Which orbitals give the best lower bound from a few operators: one Se–H σ bond and two lone pairs of methaneselenol with its Se–H6 bond stretched to 2.90 Å

Methaneselenol (CH₄Se, SMILES C[SeH]), with its Se–H6 bond stretched from 1.45 to 2.90 Å. We keep 6 electrons in 4 localized RHF/def2-SVP orbitals, and freeze the other 38. Filled in the mean field: 1 = s(Se), 2 = p(Se), 3 = σ(Se–H6). Empty: 4 = σ*(Se–H6).

Let a_p and b_p remove an up and a down electron from orbital p, and E_pq = a_p†a_q + b_p†b_q. Then H = Σ h_pq E_pq + ½ Σ (pq|rs) (E_pq E_rs − δ_qr E_ps) is defined by these rounded integrals, with h_pq = h_qp and (pq|rs) = (qp|rs) = (rs|pq). Any others are set to zero. That can drop small repulsion integrals, apart from their mean field, which we add to h. With that and the rounding, this H is only a model of the active space. Energies are in millihartree.
h11 = −2558, h22 = −2071, h33 = −1737, h44 = −1741, h13 = −58, h14 = −47, h34 = −328
(11|11) = 511, (11|22) = 427, (11|33) = 280, (11|44) = 315, (22|22) = 429, (22|33) = 262, (22|44) = 288, (33|33) = 359, (33|44) = 360, (44|44) = 381
(12|12) = 88, (13|13) = 33, (14|14) = 49, (23|23) = 11, (24|24) = 14, (34|34) = 152
(11|13) = −8, (11|14) = −7, (11|34) = 119, (22|14) = 2, (22|34) = 98, (33|13) = 21, (33|14) = 27, (33|34) = −53, (44|13) = 12, (44|14) = 17, (44|34) = −43
(12|23) = 3, (12|24) = 3, (13|14) = 40, (14|34) = −7, (23|24) = 12

E₀ is the lowest energy of this finite-basis H for 6 electrons with total spin 0. ⟨H⟩ is linear in the moments γ_pq = ⟨E_pq⟩ and Γ(pq|rs) = ⟨E_pq E_rs⟩ − δ_qr γ_ps, the spin-free one- and two-electron reduced density matrices (RDMs). As H is real, we can take the state to be real, with γ_pq = γ_qp and Γ(pq|rs) = Γ(rs|pq) = Γ(qp|sr). Minimizing ⟨H⟩ over all values of the moments that meet a chosen set of necessary conditions is a semidefinite program, and gives a lower bound (the variational 2-RDM method, or bootstrap).

Our operators are the excitations E_pq, the triplet excitations M_pq = √6 b_p†a_q, the singlet pairs S_pq = b_q a_p + b_p a_q, the triplet pairs T_pq = √6 a_q a_p, the hole pairs S† and T†, and c_p = √2 a_p and c†. The square roots only clear fractions. Averaging a state over all directions of its spin leaves γ and Γ unchanged, so we always do so, for trial states too. Then γ and Γ determine the averages of our operators' products. Normal ordering gives
⟨E_pq†E_rs⟩ = δ_pr γ_qs + Γ(qp|rs)
⟨M_pq†M_rs⟩ = 3δ_pr γ_qs − Γ(qp|rs) − 2Γ(qs|rp)
⟨S_pq†S_rs⟩ = Γ(pr|qs) + Γ(ps|qr)
⟨T_pq†T_rs⟩ = Γ(pr|qs) − Γ(ps|qr)
For holes, add 2δ_pq w_rs + 2δ_rs w_pq − δ_ps w_rq − δ_rq w_ps to each Γ(pq|rs), where w = δ − γ.

The N-representability conditions that we impose are:
- Sum rules, two for the number of electrons and one for the total spin: Σ γ_pp = 6, Σ_r Γ(pq|rr) = 5γ_pq and Σ_r Γ(pr|rq) = −γ_pq.
- Box bounds: 0 ≤ γ_pp ≤ 2, 0 ≤ Γ(pp|qq) ≤ 4, and any other γ is within ±1 and Γ within ±2.
- ⟨A†A⟩ ≥ 0 for each single operator A above.
- The square O†O has ⟨O†O⟩ ≥ 0 for every real combination O of the operators in a chosen basis, so that their moment matrix ⟨A†B⟩ is positive semidefinite. It has a block for each type of operator, and the constant 1 counts as type E. Complete blocks give the P (S, T), Q (S†, T†) and G (E, M) conditions. With only two holes, Q alone would already be exact.

This H is small enough to diagonalize, so we do that first. To make a trial state, we take the main kets of the exact lowest state, and optimize and round their amplitudes. This trial state, which we don't normalize, gives an upper bound. In its kets, pq creates the singlet pair a_p†b_q† + a_q†b_p†, and pp creates a_p†b_p†.
ψ = 20|11 22 33⟩ − 10|11 22 44⟩ − |13 22 44⟩
Its energy is U ≈ −7900.135, and its correlation energy, counted from its first ket, is 79. The orbitals hold 2.00, 2.00, 1.60 and 0.41 electrons, each rounded separately. By the gap we mean U minus the lower bound, and by a gain or loss a rise or fall of the lower bound. We also solve with complete blocks beforehand, and use that bound and E₀ to judge our progress and decide when to stop.

We start with an empty basis. The bound is then −10647.

A complete block is the same condition in any orbitals, but a few operators are not, and nor are the box bounds. We add up to 15 operators in these orbitals, and then start again in atom-centred orbitals that span the same space. To set that budget, we made a first run in each set of orbitals, not shown here. Each could go past 12 operators while its gap was still large, but had to stop once it had 24 or more. They added 16 and 15 respectively. We took the smallest number, but at least 12. At each step we look for single operators or small groups that would rule out the current minimizer, and shortlist them, mainly by cheap estimates that use ψ. We try each candidate by solving again, and keep the one that raises the bound most per operator. Those that we show or work through are picked afterwards: the winner, and a sample that favours large gains and violations. Choices are made before rounding, and ties or very near ties are broken arbitrarily. Gains, losses and computed bounds follow from the rounded gaps, so a very small gain or loss shows as zero. Moments, matrix entries, weights and other diagnostics are each rounded from unrounded values, so they can disagree in the last digits, or show as zero when small. Numbers are computed in floating point unless they are called proved. Proved bounds are rounded outwards, and the windows between them come from the printed numbers, as do percentages. By the minimizer we mean the optimal moments, taken near their analytic centre if they aren't unique.

In tables, O combines the new operators, and perhaps some already in the basis, so that its square has a negative average at the minimizer.

Steps 1 to 7, showing only what we keep:
step | gap | add | O | ⟨O†O⟩ | in ψ | gain
1 | 2747 | M11, M34 | M11 − M34 | −12 | 1.2 | 783
2 | 1964 | M22 | M22 − M34 | −12 | 1.2 | 468
3 | 1496 | M43 | M43 − 0.8 M34 | −7.7 | 1.7 | 249
4 | 1247 | S11†, S22†, S34†, S44† | S11† + S22† + 0.9 S34† + 0.8 S44† | −38 | 2.0 | 536
5 | 711 | S33† | S22† + S33† | −8.0 | 0.80 | 157
6 | 554 | S13† | S13† + S22† | −8.0 | 0.01 | 155
7 | 399 | S14† | S14† + S22† | −8.0 | 0 | 130

The dual solution is a certificate: it writes ⟨H⟩ as the bound plus nonnegative terms, such as weighted squares. A term's slack is its value in ψ, so the slacks add up to the gap and show where the bound, or ψ, falls short. In a tight certificate, an operator's square can therefore have a large weight only if the operator nearly annihilates ψ. A certificate's split into squares isn't unique, so squares that we quote in different places can come from different splits.

Step 8. The gap is 268.9. We try 22 candidates, and show 8.
Slack in each block or other part of the certificate, leaving out any that rounds to zero: box bounds 197, M 48, S† 24.
Terms with most slack, taking at most one from each block: 43(2 − Γ(13|22)) has 82; 28(2 + Γ(14|33)) has 55; 27(2 − Γ(14|22)) has 54.
add | O | ⟨O†O⟩ | in ψ | gain
E14, E22, E33 | E14 − 0.6 E22 + 0.6 E33 | −4.3 | 0.29 | 110.2
E21, E23 | E21 + E23 | −3.2 | 0 | 64.3
M13 | M13 − 0.8 M22 | −2.5 | 0 | 95.1
M14 | M14 − 0.8 M22 | −2.6 | 0.01 | 48.8
M14, M33 | M14 + 0.9 M33 | −3.4 | 0.02 | 170.6
S23†, S24† | S23† + 0.9 S24† | −1.1 | 0 | 69.6
T12†, T23† | T12† + T23† | −8.0 | 0 | 46.9
T13†, T34† | T13† − T34† | −8.0 | 0 | 85.9
We keep M13, which moves an electron from σ(Se–H6) to s(Se) and flips its spin. Since M13 puts an electron into the nearly full s(Se), it nearly annihilates ψ, and its square averages to about 0 there. The new certificate has M13 in the square of M13 − 0.12 M43 − 0.11 M22 − 0.06 M11 + …, with weight 119, and its cross terms with M13 supply −46 of the coefficient −116 of γ13 in ⟨H⟩.

Step 9. The gap is 173.8. We try 22 candidates, and show 7.
Terms with most slack: 28(2 + Γ(12|24)) has 57; the square of M11 + 0.87 M22 − 0.56 M34 + 0.27 M13 + … with weight 88 has 50.
add | O | ⟨O†O⟩ | in ψ | gain
E13, E22, E44 | E13 + 0.7 E44 − 0.5 E22 | −3.5 | 0.87 | 38.6
E21, E24 | E21 + 0.9 E24 | −2.3 | 0 | 42.3
M14 | M14 − 0.8 M22 | −3.3 | 0.01 | 97.5
M33 | M13 − M33 | −2.4 | 0.01 | 80.0
M44 | M13 + 0.7 M44 | −1.5 | 0 | 80.0
T12†, T23†, T24† | T12† + 0.8 T23† + 0.7 T24† | −8.4 | 0 | 102.7
T12†, T24† | T12† + T24† | −5.1 | 0 | 59.6
We keep M14, which moves an electron from σ*(Se–H6) to s(Se) and flips its spin. Since M14 puts an electron into the nearly full s(Se), it nearly annihilates ψ, and its square averages to only 0.012 there. The new certificate has M14 in the square of M14 − 0.18 M11 + 0.18 M13 + 0.17 M43 + …, with weight 83, and its cross terms with M14 supply −89 of the coefficient −94 of γ14 in ⟨H⟩.

Step 10. The gap is 76.3. We try 20 candidates, and show 7.
(a) The minimizer has Γ(33|34) = 0.50 (0.00 in ψ; coefficient −106 in ⟨H⟩, counting every term with this moment), γ33 = 1.33 (1.60 in ψ), Γ(33|33) = 1.27, Γ(33|44) = 0.72 and Γ(34|43) = −0.36. For O = M33 + 0.4 M43,
⟨O†O⟩ = [3γ33 − 3Γ(33|33)] + 0.16[3γ33 − 2Γ(33|44) − Γ(34|43)] − 2.4Γ(33|34) = 0.18 + 0.47 − 1.20 = −0.55, against 0.78 in ψ.
Adding M33 gains 48.8.
(b) The minimizer has γ34 = 0.48 (0.00 in ψ; coefficient −656 in ⟨H⟩), Γ(34|44) = 0.47 (0.00 in ψ; coefficient −86 in ⟨H⟩), γ44 = 1.03, Γ(34|34) = −0.64 and Γ(44|44) = 0.74. For O = M34 + M44 − 0.6 M43,
⟨O†O⟩ = [3γ44 − 2Γ(33|44) − Γ(34|43)] + [3γ44 − 3Γ(44|44)] + 0.36[3γ33 − 2Γ(33|44) − Γ(34|43)] − 6Γ(34|44) + 3.6Γ(34|34) − 1.2[3γ34 − 3Γ(34|44)] = 2.01 + 0.87 + 1.05 − 2.82 − 2.30 − 0.04 = −1.23, against 0.06 in ψ.
Adding M44 gains 48.8.
Gains from other candidates: S34 and S44 → 4.4; S23† and S24† → 74.9; T13† and T14† → 2.5; T13† and T34† → 3.0; T23† and T24† → 2.5.
We keep M33, which flips the spin in σ(Se–H6). The sum M11 + M33 is √6 times the spin-lowering operator of s(Se) and σ(Se–H6) together, whose spins largely cancel: its square averages to 0 in ψ, against 0.012 for M33 alone. The new certificate has M33 in the square of M33 + 0.63 M11 − 0.54 M34 + 0.44 M22 + …, with weight 52, and its cross terms with M33 supply −167 of the coefficient −656 of γ34 in ⟨H⟩.

Step 11. The gap is 27.45. We try 2 candidates.
The minimizer has Γ(11|34) = 0.47 (0.00 in ψ; coefficient 238 in ⟨H⟩) and Γ(11|44) = 1.64 (0.80 in ψ). For A = M13, B = M14, C = M33 and D = M41,
⟨A†A⟩ = 3γ33 − 2Γ(11|33) − Γ(13|31) = 0.0159
⟨A†B⟩ = 3γ34 − 2Γ(11|34) − Γ(13|41) = −0.0151, ⟨B†B⟩ = 3γ44 − 2Γ(11|44) − Γ(14|41) = 0.0198
⟨A†C⟩ = −3Γ(13|33) = −0.033, ⟨B†C⟩ = −2Γ(13|34) − Γ(14|33) = 0.000, ⟨C†C⟩ = 3γ33 − 3Γ(33|33) = 0.32
⟨A†D⟩ = −3Γ(13|14) = 0.026, ⟨B†D⟩ = −3Γ(14|14) = 0.140, ⟨C†D⟩ = −2Γ(13|34) − Γ(14|33) = 0.00, ⟨D†D⟩ = 3γ11 − 2Γ(11|44) − Γ(14|41) = 3.51
So O = A + 0.9B + 0.1C − 0.05D has ⟨O†O⟩ = −0.0051, against 0.022 in ψ.
Adding M41 gains 0.52.
Gains from other candidates: M31 → 0.40.
We keep M41, which moves an electron from s(Se) to σ*(Se–H6) and flips its spin.

With 15 operators added, the bound is −7927.07 and the gap is 26.93.

The sum-of-squares certificate for the conditions that we chose, rounded to rational numbers and verified in exact arithmetic, proves E₀ ≥ −7927.07. These are some of its main squares:
weight | operator | slack
209 | S13† + 0.65 S14† + 0.19 S11† + 0.18 S34† + … | 0.8
59 | M13 + 0.69 M14 − 0.31 M22 + 0.26 M34 + … | 0.5
50 | M33 + 0.79 M11 + 0.55 M14 − 0.51 M34 + … | 3.6
The sum M11 + M33 is √6 times the spin-lowering operator of s(Se) and σ(Se–H6) together, whose spins largely cancel: its square averages to 0 in ψ, against 0.012 for M11 alone.

With the trial state, we have proved −7927.07 ≤ E₀ ≤ −7900.13, a window of 26.94, or 34% of ψ's correlation energy. Our earlier diagonalization gave E₀ ≈ −7901.31, so the lower bound is off by 25.76 and the upper by 1.18.

Now take atom-centred orbitals. In terms of the first set of orbitals χ, they are:
1 = s(Se) ≈ χ1
2 = pz(Se) ≈ χ2
3 = p(Se→H6) ≈ 0.69χ3 + 0.72χ4
4 = s(H6) ≈ 0.72χ3 − 0.69χ4
The integrals are rounded afresh, so E₀ may change a little:
h11 = −2558, h22 = −2070, h33 = −2067, h44 = −1413, h13 = −78, h14 = −11, h34 = −12
(11|11) = 511, (11|22) = 427, (11|33) = 417, (11|44) = 178, (22|22) = 429, (22|33) = 373, (22|44) = 177, (33|33) = 422, (33|44) = 213, (44|44) = 613
(12|12) = 88, (13|13) = 82, (23|23) = 24, (34|34) = 5
(11|13) = −10, (11|34) = −12, (22|13) = 3, (22|34) = −8, (33|13) = 21, (33|34) = −6, (44|13) = 33, (44|14) = −6, (44|34) = −10
(12|23) = 5, (13|14) = −6, (13|34) = 7

As before, we first diagonalize H, solve with complete blocks, and make a trial state:
ψ = 50|11 22 34⟩ + 17|11 22 44⟩ + 14|11 22 33⟩ − 3|14 22 33⟩ − 2|22 33 44⟩ − |13 22 44⟩
Its energy is U ≈ −7899.109, and its correlation energy, counted from the determinant of its most occupied natural orbitals, is 81. The orbitals hold 1.99, 2.00, 0.99 and 1.02 electrons.

With the same starting basis, the bound is −8802.

Steps 1 to 4, showing only what we keep:
step | gap | add | O | ⟨O†O⟩ | in ψ | gain
1 | 903 | S11†, S22†, S33† | S11† + S22† + S33† | −24 | 0.2 | 388
2 | 515 | S13† | S11† − S13† | −8.0 | 0.01 | 144
3 | 371 | S34† | S11† − 0.8 S34† | −5.1 | 1.0 | 54
4 | 317 | E13, E22 | E13 − 0.4 E22 | −1.0 | 0.57 | 88

Step 5. The gap is 228.5. We try 22 candidates, and show 7.
Slack by part: box bounds 200, single operators 12, E 4, S† 13.
The off-diagonal moments that lower the minimizer's energy most, relative to ψ, are Γ(13|44) = −2 (0.04 in ψ; coefficient 66 in ⟨H⟩), Γ(13|43) = −2 (0.02 in ψ; coefficient 14 in ⟨H⟩) and Γ(13|33) = −0.56 (0.06 in ψ; coefficient 42 in ⟨H⟩).
add | O | ⟨O†O⟩ | in ψ | gain
1 | E13 − 0.5 E22 + 0.9 | −1.3 | 0.01 | 27.7
E44 | E13 + 0.8 E44 | −2.5 | 0.80 | 27.8
M13, M34 | M13 − M34 | −12 | 0.4 | 28.0
M31, M34, M43 | M43 − 0.8 M34 − 0.5 M31 | −15 | 1.7 | 35.2
S14† | S14† + S33† | −8.0 | 0.29 | 42.5
S44† | S33† + S44† | −8.0 | 0.70 | 17.5
T14†, T34† | T14† + T34† | −4.6 | 0 | 22.7
We keep S14†, which puts a singlet pair into s(Se) and s(H6). The new certificate has S14† in the square of S14† − 0.12 S34† − 0.1 S13† + 0.09 S33† + …, with weight 41, and its cross terms with S14† supply all of the coefficient 14 of Γ(13|43) in ⟨H⟩.

Step 6. The gap is 186.0. We try 22 candidates, and show 9.
(a) The minimizer has Γ(13|44) = −2 (0.04 in ψ; coefficient 66 in ⟨H⟩), γ33 = 1.01, γ44 = 1.01, Γ(13|31) = −0.98 and Γ(44|44) = 0.02. For O = E13 + 0.8 E44,
⟨O†O⟩ = [γ33 + Γ(13|31)] + 0.64[γ44 + Γ(44|44)] + 1.6Γ(13|44) = 0.03 + 0.66 − 3.20 = −2.51, against 0.80 in ψ.
Adding E44 would constrain Γ(13|44), whose box-bound term has slack 37. It gains 38.9.
(b) The minimizer has Γ(13|44) = −2 (0.04 in ψ; coefficient 66 in ⟨H⟩) and Γ(14|44) = 2 (0.02 in ψ; coefficient −12 in ⟨H⟩). For A = E44, B = E13 and C = E41,
⟨A†A⟩ = γ44 + Γ(44|44) = 1.03
⟨A†B⟩ = Γ(13|44) = −2, ⟨B†B⟩ = γ33 + Γ(13|31) = 0.03
⟨A†C⟩ = γ14 + Γ(14|44) = 2.72, ⟨B†C⟩ = Γ(13|14) = 0.01, ⟨C†C⟩ = γ11 + Γ(14|41) = 1.00
So O = A + 0.8B − 0.8C has ⟨O†O⟩ = −5.9, against 1.7 in ψ.
Adding E41 and E44 would constrain Γ(13|44) and Γ(14|44), whose box-bound terms have slack 37 + 18 = 55. They gain 63.4, and separately they gain 1.7 and 38.9.
(c) The minimizer has Γ(13|44) = −2 (0.04 in ψ; coefficient 66 in ⟨H⟩) and Γ(14|43) = 1.68 (−0.10 in ψ; coefficient 0 in ⟨H⟩). For A = T14† and B = T34†,
⟨A†A⟩ = 6 − 3γ11 − 3γ44 + Γ(11|44) − Γ(14|41) = 0
⟨A†B⟩ = −3γ13 + Γ(13|44) − Γ(14|43) = −2.02, ⟨B†B⟩ = 6 − 3γ33 − 3γ44 + Γ(33|44) − Γ(34|43) = 0
So O = A + B has ⟨O†O⟩ = −4.0, against 0 in ψ.
Adding T14† and T34† would constrain Γ(13|44), whose box-bound term has slack 37. They gain 44.1.
Gains from other candidates: E11 → 38.8; E14 and E33 → 77.3; E14 and E44 → 60.9; M14 and M34 → 29.8; M34 and M43 → 9.9; S44† → 19.8.
We keep E44, which counts the electrons in s(H6).

Step 7. The gap is 147.1. We try 22 candidates, and show 10.
Slack by part: box bounds 117, single operators 11, E 4, S† 15.
Terms with most slack: 100(1 − γ34) has 44; 17(2 − Γ(14|33)) has 33; 9.3(2 − Γ(14|44)) has 18.
Off the diagonal, the energy is lowered most by Γ(14|44) = 2 (0.02 in ψ; coefficient −12 in ⟨H⟩), Γ(13|34) = −1.43 (−0.02 in ψ; coefficient 14 in ⟨H⟩), γ14 = 0.72 (0.01 in ψ; coefficient −22 in ⟨H⟩) and γ13 = 0.15 (0.05 in ψ; coefficient −156 in ⟨H⟩).
add | O | ⟨O†O⟩ | in ψ | gain
E14 | E14 − 0.8 E44 | −2.5 | 0.70 | 22.0
E41 | E41 − E44 | −3.4 | 2.1 | 24.5
E43 | E13 + 0.5 E43 | −0.92 | 0.45 | 40.9
M13, M43 | M13 + M43 | −5.1 | 0.32 | 31.2
M14, M22 | M14 − M22 | −10 | <0.1 | 20.4
M14, M22, M41 | M22 − 0.8 M14 − 0.5 M41 | −13 | 0.8 | 20.4
M14, M22, M44 | M14 − 0.7 M22 + 0.6 M44 | −13 | 0.9 | 21.0
M21, M24 | M21 − M24 | −13 | 0 | 21.1
S14, S33, S44 | S44 + 0.7 S33 − 0.6 S14 | −10 | 0.8 | 30.7
S44† | S33† + S44† | −8.0 | 0.70 | 19.7
We keep E43, which moves an electron from p(Se→H6) to s(H6).

Step 8. The gap is 106.2. We try 22 candidates, and show 7.
Slack by part: box bounds 78, single operators 9, E 5, S† 14.
Off the diagonal, the energy is lowered most by Γ(14|44) = 1.98 (0.02 in ψ; coefficient −12 in ⟨H⟩), Γ(11|34) = 1.93 (1.12 in ψ; coefficient −24 in ⟨H⟩), Γ(22|34) = 2 (1.12 in ψ; coefficient −16 in ⟨H⟩) and γ34 = 1 (0.56 in ψ; coefficient −24 in ⟨H⟩).
add | O | ⟨O†O⟩ | in ψ | gain
E14 | E14 − 0.8 E44 | −2.5 | 0.70 | 16.4
E34 | E34 + E43 − 0.7 E22 | −3.8 | 2.8 | 29.4
E41 | E41 − E44 + 0.6 E22 | −5.3 | 1.1 | 9.2
M14, M22 | M14 − M22 | −12 | <0.1 | 13.1
M34, M43 | M34 − M43 | −12 | 1.1 | 10.0
S14, S33, S44 | S44 + 0.7 S33 − 0.6 S14 | −10 | 0.8 | 17.1
S44† | S33† + S44† | −8.0 | 0.70 | 46.9
We keep S44†, which puts a singlet pair into s(H6). To see why S44† and S34† go together, note that S44†|11 22 33⟩ = −S34†|11 22 34⟩. These kets have amplitudes 14 and 50 in ψ, so they cancel in S44† + 0.28 S34†. Its square averages to 0 in ψ, against 0.14 for S44† alone. The new certificate has S44† in the square of S44† + 0.23 S34† + 0.018 S33† + …, with weight 69, and its cross terms with S44† supply all of the coefficient 5 of Γ(34|34) in ⟨H⟩.

Step 9. The gap is 59.3. We try 22 candidates, and show 12.
Slack by part: box bounds 46, E 7, S† 6.
(a) The minimizer has Γ(12|24) = −2 (−0.01 in ψ; coefficient 0 in ⟨H⟩) and Γ(23|42) = −2 (−0.56 in ψ; coefficient 0 in ⟨H⟩). For A = S12†, B = S24† and C = S23†,
⟨A†A⟩ = 2 − γ11 − γ22 + Γ(11|22) + Γ(12|21) = 0
⟨A†B⟩ = −γ14 + Γ(12|24) + Γ(14|22) = −1.27, ⟨B†B⟩ = 2 − γ22 − γ44 + Γ(22|44) + Γ(24|42) = 0.13
⟨A†C⟩ = −γ13 + Γ(12|23) + Γ(13|22) = −0.37, ⟨B†C⟩ = −γ34 + Γ(22|34) + Γ(23|42) = −0.71, ⟨C†C⟩ = 2 − γ22 − γ33 + Γ(22|33) + Γ(23|32) = 0
So O = A + B + 0.7C has ⟨O†O⟩ = −3.9, against 0 in ψ.
Adding S12†, S23† and S24† would constrain Γ(12|24), Γ(23|42) and Γ(22|34), whose box-bound terms have slack 23 + 18 + 5 = 46. They gain 56.3, though none of them helps alone.
(b) The minimizer has Γ(34|44) = 0.51 (0.31 in ψ; coefficient −20 in ⟨H⟩), Γ(33|44) = 1.04 (0.92 in ψ), γ34 = 0.71 (0.56 in ψ; coefficient −24 in ⟨H⟩), γ33 = 1.08, γ44 = 0.99, Γ(33|33) = 0.20, Γ(33|34) = 0.56, Γ(34|43) = 0.81 and Γ(44|44) = 0.03. For O = E44 − 0.6 E33 − 0.5 E43,
⟨O†O⟩ = [γ44 + Γ(44|44)] + 0.36[γ33 + Γ(33|33)] + 0.25[γ33 + Γ(34|43)] − 1.2Γ(33|44) − [γ34 + Γ(34|44)] + 0.6Γ(33|34) = 1.020 + 0.461 + 0.473 − 1.248 − 1.220 + 0.336 = −0.178, against 0.16 in ψ.
Adding E33 gains 6.2.
(c) The minimizer has Γ(13|41) = 0.22 (−0.56 in ψ; coefficient −12 in ⟨H⟩), Γ(13|31) = −1.07 and Γ(14|41) = −0.97. For O = E13 − E14,
⟨O†O⟩ = [γ33 + Γ(13|31)] + [γ44 + Γ(14|41)] − 2[γ34 + Γ(13|41)] = 0.01 + 0.02 − 1.86 = −1.83, against 0.01 in ψ.
Adding E14 gains 38.7.
Gains from other candidates: E12, E32 and E42 → 45.2; E21, E23 and E24 → 31.3; E23 and E24 → 17.0; M14 and M22 → 21.1; M14, M22 and M43 → 36.5; M22 and M34 → 25.9; M22 and M43 → 14.1; T12†, T23† and T24† → 45.6; T12† and T24† → 21.5.
We keep E14, which moves an electron from s(H6) to s(Se).

Step 10. The gap is 20.56. We try 22 candidates, and show 10.
(a) The minimizer has Γ(12|23) = −0.84 (−0.05 in ψ; coefficient 10 in ⟨H⟩) and Γ(12|24) = −0.67 (−0.01 in ψ; coefficient 0 in ⟨H⟩). For A = S12†, B = S23† and C = S24†,
⟨A†A⟩ = 2 − γ11 − γ22 + Γ(11|22) + Γ(12|21) = 0
⟨A†B⟩ = −γ13 + Γ(12|23) + Γ(13|22) = −0.65, ⟨B†B⟩ = 2 − γ22 − γ33 + Γ(22|33) + Γ(23|32) = 0
⟨A†C⟩ = −γ14 + Γ(12|24) + Γ(14|22) = −0.44, ⟨B†C⟩ = −γ34 + Γ(22|34) + Γ(23|42) = −0.46, ⟨C†C⟩ = 2 − γ22 − γ44 + Γ(22|44) + Γ(24|42) = 0
So O = A + B + 0.9C has ⟨O†O⟩ = −2.9, against 0 in ψ.
Adding S12†, S23† and S24† gains 20.01, though none of them helps alone.
(b) The minimizer has Γ(12|23) = −0.84 (−0.05 in ψ; coefficient 10 in ⟨H⟩), γ22 = 1.96, γ33 = 1.08, Γ(11|33) = 2.09, Γ(13|22) = 0.35, Γ(13|31) = −1.05 and Γ(22|22) = 1.96. For O = M13 − M22,
⟨O†O⟩ = [3γ33 − 2Γ(11|33) − Γ(13|31)] + [3γ22 − 3Γ(22|22)] + 2[2Γ(12|23) + Γ(13|22)] = 0.11 + 0.00 − 2.66 = −2.55, against 0.01 in ψ.
Adding M13 and M22 gains 8.73.
Gains from other candidates: E21 and E23 → 5.79; M13, M22 and M43 → 10.04; M14 and M22 → 6.75; S34 and S44 → 7.48; T12† and T23† → 10.03; T13†, T14† and T34† → 12.28; T13† and T34† → 5.67; T14† and T34† → 10.03.
We keep S12†, S23† and S24†.

With 15 operators added, the bound is −7899.656 and the gap is 0.547.

The sum-of-squares certificate for the conditions that we chose, rounded to rational numbers and verified in exact arithmetic, proves E₀ ≥ −7899.656. These are some of its main squares:
weight | operator | slack
268 | S13† + 0.08 S14† + 0.06 S33† + 0.05 S34† + … | 0.01
237 | S11† + 0.09 S22† + 0.09 S33† + 0.04 S14† + … | 0.01
120 | S14† + 0.12 S44† + 0.1 S34† + … | 0.0004
Note that S11†|22 33 44⟩ = S33†|11 22 44⟩. These kets have amplitudes −2 and 17 in ψ, so they cancel in S11† + 0.12 S33†. Its square averages to 0.000001 in ψ, against 0.0029 for S11† alone.

With the trial state, we have proved −7899.656 ≤ E₀ ≤ −7899.108, a window of 0.548, or 0.68% of ψ's correlation energy. Our earlier diagonalization gave E₀ ≈ −7899.196, so the lower bound is off by 0.460 and the upper by 0.088.

Each set of orbitals has its own trial state, and complete blocks would leave them gaps of 1.175 and 0.087. So to compare them, we give how far each gap is above that:
operators added, at most | localized orbitals | atom-centred orbitals
0 | 2746 | 903
3 | 1495 | 515
6 | 1246 | 317
9 | 553 | 147.0
12 | 172.6 | 20.47
15 | 25.75 | 0.460